³⁰Al in the d5/2–s1/2–d3/2 shell model with a surface delta force

³⁰Al is modelled as five protons and nine neutrons outside an inert ¹⁶O core, in the finite basis of the orbits 0d5/2, 1s1/2 and 0d3/2 at ε = 0, 0.9 and 5.1 MeV. They interact only through the surface delta force −4πA δ(Ω₁₂), with all radial integrals set to 1 and A = 0.7 MeV for pairs of isospin 0 and 1 MeV for isospin 1. Bound the ground-state energy E, the lowest of 20,564 levels.

Bounds are rounded outwards (lower ones down, upper ones up). Gaps come from the printed numbers, and each set of other percentages is rounded to sum to 100%, counting any unlisted rest.

Diagonal elements of the interaction V, in MeV:
d5/2–d5/2, J = 0…5: −3.00, −1.14, −0.69, −0.64, −0.29, −1.00
d5/2–s1/2, J = 2, 3: −0.56, −1.40 (T = 0) and −1.20, 0 (T = 1)
d5/2–d3/2, J = 1…4: −2.52, −1.00, −0.52, −1.00 (T = 0) and 0, −0.34, 0, −1.14 (T = 1)
s1/2–s1/2, J = 0, 1: −1.00, −0.70
s1/2–d3/2, J = 1, 2: −1.40, −0.84 (T = 0) and 0, −0.80 (T = 1)
d3/2–d3/2, J = 0…3: −2.00, −0.84, −0.40, −0.84
Between J = 0 pairs in d5/2, s1/2, d3/2, V ≈ [−3.00, −1.73, −2.45; −1.73, −1.00, −1.41; −2.45, −1.41, −2.00].

Average over all determinants of protons (d5/2)⁵, neutrons (d5/2)⁶ (s1/2)² (d3/2)¹. Pair counts times means of the unrounded V, isospin 0 then 1, are 17.5·(−0.900) + 37.5·(−0.600) for d5/2–d5/2, 5·(−1.050) + 17·(−0.500) for d5/2–s1/2, 2.5·(−1.050) + 8.5·(−0.500) for d5/2–d3/2, 1·(−1.000) for s1/2–s1/2 and 2·(−0.500) for s1/2–d3/2. With Σε = 6.9, this centroid gives E ≤ −53.97.

H is the sum over 91 pairs of V + (ε₁ + ε₂)/13, whose lowest eigenvalues, with their (J, T), are at least −5.736 (0, 1), −3.927 (1, 0), −3.186 (2, 1) and −2.302 (3, 0). So E ≥ 91·(−5.736) ≥ −521.98. By Yang's bound one pair state holds at most 14·12/(2·24) = 7/2 pairs, so filling the multiplets gives E ≥ (21/2)·(−5.736) + (21/2)·(−3.927) + (105/2)·(−3.186) + (35/2)·(−2.302) ≥ −309.02.

Minimizing ⟨H⟩ over two-body density matrices that obey necessary conditions gives a lower bound. Coupled to good angular momentum, the matrix has 63 entries, with ⟨T²⟩ ≥ 6. D, Q and G require ⟨O†O⟩ ≥ 0 for O = aa, a†a† and a†a, and T1 and T2 require ⟨O†O + OO†⟩ ≥ 0 for a†a†a† and a†a†a, in blocks labelled by the rank and isospin of O. Where a row's optimum clearly violates a block not yet imposed, one is named. The last row gives up isospin averaging, to fix exactly Z = 5 valence protons.
conditions | blocks, largest size | E ≥ | gap | violated eigenvalue | time
D | 10, 5 | −521.96 | 7792% | G(1, 0): −7.6 | 30 ms
DQ | 20, 5 | −276.70 | 3656% | G(1, 0): −4.0 | 50 ms
DG | 22, 8 | −74.02 | 238% | Q(3, 0): −0.21 | 70 ms
DQG | 32, 8 | −72.45 | 212% | T2(3/2, 1/2): −0.19 | 80 ms
+T1 | 45, 22 | −71.32 | 193% | T2(3/2, 1/2): −0.13 | 0.2 s
+T2 | 60, 66 | −67.53 | 129% | – | 0.9 s
+sharp Z | 64, 130 | −64.59 | 79% | – | 12 s
From above, Hartree–Fock (0.3 s) gives −56.66 and diagonalization (20,564 states, 4 s) gives −59.90. So −64.59 ≤ E ≤ −59.90 MeV, with the lower bound from the +sharp Z row, whose own certificate isn't printed. Gaps to that upper bound are shares of 5.93 MeV, the trial state's gain below the centroid.

In the trial state, the DQG certificate's squares make up its gap of 12.55 MeV (G 88%, Q 10%, D 2%). Of its 12 G blocks, these matter most. Listed, from unrounded values, are the lowest eigenvalue at the DQ optimum, the MeV lost if the block is dropped, its squares' value in the trial state, and the main transitions in its leading square.
block | eigenvalue | loss | value | transitions
(1, 0) | −4.00 | 20 | 1.59 | 51% d3/2→d5/2, 17% d5/2→d5/2, 11% d3/2→d3/2
(3, 0) | −4.00 | 6.0 | 2.53 | 29% d5/2→d5/2, 26% s1/2→d5/2, 23% d5/2→s1/2
(2, 0) | −3.54 | 3.3 | 1.27 | 43% d3/2→d5/2, 20% d3/2→s1/2, 12% s1/2→d3/2
(1, 1) | −1.00 | 3.2 | 2.73 | 43% d3/2→d5/2, 23% d5/2→d5/2, 14% d5/2→d3/2
(2, 1) | −0.88 | 2.7 | 1.80 | 32% s1/2→d5/2, 29% d3/2→s1/2, 16% d3/2→d5/2
(4, 0) | −3.43 | 0.20 | 0.32 | 72% d3/2→d5/2, 28% d5/2→d3/2
(3, 1) | −1.00 | 0.16 | 0.77 | 33% s1/2→d5/2, 26% d5/2→s1/2, 25% d5/2→d5/2

The orbits' occupations (uncertified), and the number of pairs in the fullest J = 0 isotriplet, with I the total spin:
optimum | d5/2 | s1/2 | d3/2 | pairs | ⟨I²⟩
DQ | 7.57 | 2.43 | 4.00 | 45.45 | −439.3
DQG | 8.21 | 2.59 | 3.19 | 3.82 | 0.009
+T1 | 8.35 | 2.70 | 2.94 | 3.77 | 0.1
+T2 | 9.25 | 2.71 | 2.04 | 2.93 | 1.5
Hartree–Fock | 9.55 | 2.96 | 1.50 | 2.00 | 20.4
diagonalization | 9.41 | 2.82 | 1.78 | 2.19 | 2.0

The lowest level of each of these spins, with the same H, has these two lower bounds and upper bound:
I | DQG | +T2, proton number fixed exactly | E ≤
0 | −72.45 | −64.59 | −59.65
1 | −72.30 | −64.35 | −59.90
2 | −71.97 | −63.86 | −59.71
3 | −71.46 | −63.09 | −59.63
4 | −70.75 | −62.02 | −59.04
5 | −69.83 | −60.62 | −57.02
6 | −68.68 | −58.87 | −55.06
These figures can't order I = 0, 2, 3, 4 or 5 against I = 1. Above the I = 1 level, I = 6 lies at 1.03 to 9.29 MeV.